A one-dimensional cluster A₃B with contact forces

The real line holds three bosons A of mass 5 and one particle B of mass 2. H = Σpᵢ²/2mᵢ + Σgᵢⱼδ(xᵢ − xⱼ) over six pairs (ħ = 1), where g(AA) = −1 and g(AB) = −2. Is A₃B stable, and where is the bottom E of its spectrum?

Decimal bounds, including those on the margin of stability, are rounded outwards (lower ones down, upper ones up). Percentages come from the printed bounds.

A pair of reduced mass μ has the cusp exp(−κ|x|), with κ = −μg: κ(AA) = 1 × 5/2 = 5/2 and κ(AB) = 2 × 10/7 = 20/7. So A₂ is bound at −½ × 5/2 × 1 = −5/4 and AB is bound at −½ × 20/7 × 2 = −20/7.

Hall–Post: the internal kinetic energy is the sum of the pairs' relative ones with weights (mᵢ + mⱼ)/17, and each weight divides that pair's energy. That gives E ≥ −3 × (5/4)/(10/17) − 3 × (20/7)/(7/17) = −10659/392 ≥ −27.1914.

Barta: E is at least the least Hψ/ψ of any positive ψ. The product ψ of the six cusps cancels every δ, and decays in each gap at the rate a = Σκ of the pairs spanning it. With vᵢ = −∂ᵢ ln ψ/mᵢ, the two orderings up to reflection have
ordering | a | v | Hψ/ψ = −Σ½mv² | probability
AAAB | 55/7, 75/7, 60/7 | −11/7, −4/7, 3/7, 30/7 | −605/98 − 40/49 − 45/98 − 900/49 = −1265/49 | 11/23
AABA | 55/7, 75/7, 55/7 | −11/7, −4/7, 10/7, 11/7 | −605/98 − 40/49 − 100/49 − 605/98 = −745/49 | 12/23
The least value, in AAAB, proves E ≥ −1265/49 ≥ −25.8164. The probabilities go as 1/Πa, and averaging gives E ≤ −3265/161 ≤ −20.2795.

The v need not be a gradient. Squaring ∂ᵢ + mᵢvᵢ proves E ≥ −max Σ½mv² whenever the separation speeds of two neighbours, before and after their exchange, add up to at least −2g: 2 for AA and 4 for AB. The optimum rounds to this, with v reversed and negated in mirror images.
ordering | v | Σ½mv²
AAAB | −1.5, −0.5, 0.5, 3.73 | 20.7879
AABA | −1.76, −0.76, 1.24, 2.01 | 20.82585
In AAAB, for instance, AA has 2 × 1 = 2 and AB has 3.23 + 0.77 = 4 with AABA. Hence E ≥ −20.82585.

For an upper bound, let the rate in a gap depend freely on the two groups that it separates: a = 8.5 for A–A₂B, 7.8 for B–A₃ and 11.1 for A₂–AB.
ordering | probability | v | Σ½mv² | contacts Σga
AAAB | 0.5215 | −1.7, −0.52, 0.66, 3.9 | 24.20 | −8.5 − 11.1 − 15.6 = −35.2
AABA | 0.4785 | −1.7, −0.52, 1.3, 1.7 | 16.82 | −8.5 − 22.2 − 17 = −47.7
The unrounded entries give E ≤ −20.5150, and sums of 3, 8 and 24 such functions, with identical particles told apart and then symmetrized, give −20.5693, −20.5986 and −20.6025 (1.2 s).

Against E ≤ −20.6025, relative gaps are 32% for Hall–Post, 25% for Barta and 0.98% for the unrounded v, whose bound is −20.8040 (8 ms). Uncertified, the optimum's multipliers (and the trial state) give probability 0.574 (0.538) to AAAB and 0.426 (0.462) to AABA, while ⟨δ⟩ is 4.59 (4.70) for AA and 4.64 (4.51) for AB.

The same bound on the fragments gives thresholds of at least −9.4060 for A + A₂B, −5 for B + A₃ and −115/28 for A₂ + AB. So A₃B is stable, by at least 11.1965, or about 54% of |E|.